Delsarte–Yudin bounds for 90 particles on the sphere S⁶ with the Riesz repulsion 1/r⁵

N = 90 classical particles lie on the unit sphere in ℝ⁷, and r is the chord between two. The energy E sums 1/r⁵ over all 4005 pairs, and E₀ is its minimum.

Bounds are rounded outwards (lower ones down, upper ones up). Gaps come from the printed bounds, and shares of the gap are rounded so that they add up.

With t = x·y = 1 − r²/2, a pair has f(t) = 1/(2 − 2t)^(5/2). The zonal polynomials of S⁶ are P₁ = t, P₂ = (7t² − 1)/6, P₃ = (3t³ − t)/2, P₄ = (33t⁴ − 18t² + 1)/16, P₅ = (143t⁵ − 110t³ + 15t)/48, P₆ = (143t⁶ − 143t⁴ + 33t² − 1)/32, … By the addition theorem, each structure factor S_k = 1 + (1/45) Σ_pairs P_k(t) is a sum of squares. For h = Σ c_k P_k,
E = 4050 c₀ − 45 h(1) + Σ_pairs (f − h) + 45 Σ_(k≥1) c_k S_k,
so E₀ ≥ 4050 c₀ − 45 h(1) if h ≤ f and c₁, c₂, … ≥ 0.

Where should h touch f? The uniform moments are ⟨t^j⟩ = 0, 1/7, 0, 1/21, 0, 5/231, … If S₁ to S_m vanished, a particle's 89 partners would have Σ t^j = 90⟨t^j⟩ − 1 = −1, 83/7, −1, 23/7, −1, 73/77, … up to j = m. Rule m, the Gauss or Radau quadrature for these sums, puts w partners at each root t of a polynomial. As f's derivatives are nonnegative, its Hermite interpolant there is an h ≤ f. Each has c_k ≥ 0, and proves E₀ ≥ 45 Σ w f. The last column is the rule's own 1 + Σ w P_(m+1)(t), which no real configuration can make negative. All entries are calculated from the unrounded t and w.
m | polynomial | t (w) | f(t) | lower bound | S_(m+1)
1 | 89t + 1 | −0.011 (89) | 0.1719 | 688 | −14
2 | (t + 1)(154t − 19) | −1 (10.66), 0.123 (78.34) | 0.03125, 0.2457 | 881 | −14
3 | 287t² + 21t − 38 | −0.402 (41.42), 0.329 (47.58) | 0.07591, 0.4795 | 1168 | −3.4
4 | (t + 1)(171t² − 17t − 19) | −1 (2.09), −0.287 (48.24), 0.387 (38.67) | 0.03125, 0.09402, 0.6002 | 1251.3 | −2.5
5 | 165t³ + 63t² − 41t − 7 | −0.661 (11.54), −0.150 (45.96), 0.429 (31.51) | 0.04974, 0.1247, 0.7165 | 1299.5 | 0.93
At m = 6 the rule needs w = −2.9 at t = −1. Rule 5 has S₇ = 3.1, S₈ = 1.1, S₉ = −0.57, S₁₀ = 1.1, S₁₁ = 1.5.

For an explicit h of degree 5, round the nodes to −0.65, −0.65, −0.15, −0.15, 0.45, 0.45 (doubled where h is tangent). Calculated unrounded and shown to 4 decimals, f's divided differences are
order 0: 0.0505, 0.0505, 0.1246, 0.1246, 0.788, 0.788
order 1: 0.0766, 0.1482, 0.271, 1.1056, 3.5818
order 2: 0.1432, 0.2456, 1.391, 4.127
order 3: 0.2047, 1.0413, 4.56
order 4: 0.7606, 3.1988
order 5: 2.2166
h = 0.0505 + 0.0766(t + 0.65) + 0.1432(t + 0.65)² + 0.2047(t + 0.65)²(t + 0.15) + 0.7606(t + 0.65)²(t + 0.15)² + 2.2166(t + 0.65)²(t + 0.15)²(t − 0.45)
= 0.1716 + 0.3733t + 0.588t² + 1.6765t³ + 3.3096t⁴ + 2.2166t⁵
= 0.4132 + 1.2679 P₁ + 2.0513 P₂ + 2.2544 P₃ + 1.6047 P₄ + 0.744 P₅.
Here f − h = (t + 0.65)²(t + 0.15)²(t − 0.45)² f⁽⁶⁾(ξ)/720 ≥ 0, h(1) = 8.3355 and E₀ ≥ 1298.

Rule 5 violates S₉ ≥ 0. Linear programs go further, with h ≤ f proved in interval arithmetic.
degree | k > 5 held at S_k ≈ 0 | nearest shells t (w) with w ≥ 0.01, uncertified | lower bound | next S_k ≤ −0.002 (k ≤ 20) | seconds
9 | 9 | −0.421 (11.35), −0.109 (39.96), 0.433 (30.55) | 1303.1 | – | 0.05

The best of 1000 numerical descents has, numerically, 3 kinds of site (64 + 24 + 2), with t from −1 to 0.538. Its verified energy gives 1303.1 ≤ E₀ ≤ 1317.3. Relative to the upper bound, the gap is 48% at degree 1, 33% at 2, 11% at 3, 5.0% at 4, 1.4% at 5 and 1.1% at 9.

Of the remaining gap of 14.2, Σ (f − h) supplies 55.8% (all shares are uncertified, and from unrounded values). Here the trial's pairs are assigned to the relaxed optimum's nearest shell in t:
r | partners, relaxed | partners, trial | share of gap
1.065 | 30.6 | 28.8 | 33.9%
1.490 | 40.0 | 41.07 | 16.7%
1.686 | 11.3 | 10.49 | 0.7%
1.851 | 7.15 | 8.64 | 4.5%
The S_k supply 44.2%. Forbidding P_k at degree 9 adds the last column to the relative gap. A 0 means zero within the solvers' tolerance.
k | c_k | relaxed S_k | trial S_k | share of gap | loss
1 | 1.24 | 0 | 0 | 0% | 79%
2 | 1.99 | 0 | 0.00022 | 0.1% | 44%
3 | 2.14 | 0 | 0 | 0% | 29%
4 | 1.51 | 0 | 0.054 | 26.0% | 9.5%
5 | 0.695 | 0 | 0.00065 | 0.2% | 3.5%
6 | 0 | 1.1 | 1.4 | 0% | 0
7 | 0 | 2.7 | 2.4 | 0% | 0
8 | 0 | 1.1 | 0.83 | 0% | 0
9 | 0.157 | 0 | 0.36 | 17.9% | 0.27%

No slack term can exceed the gap, so a ground state has every r ≥ 0.55 (by interval bounds on the last f − h; the trial's least is 0.961) and S₁ ≤ 14.2/(45c₁) ≤ 0.26, or |Σx| ≤ 4.9.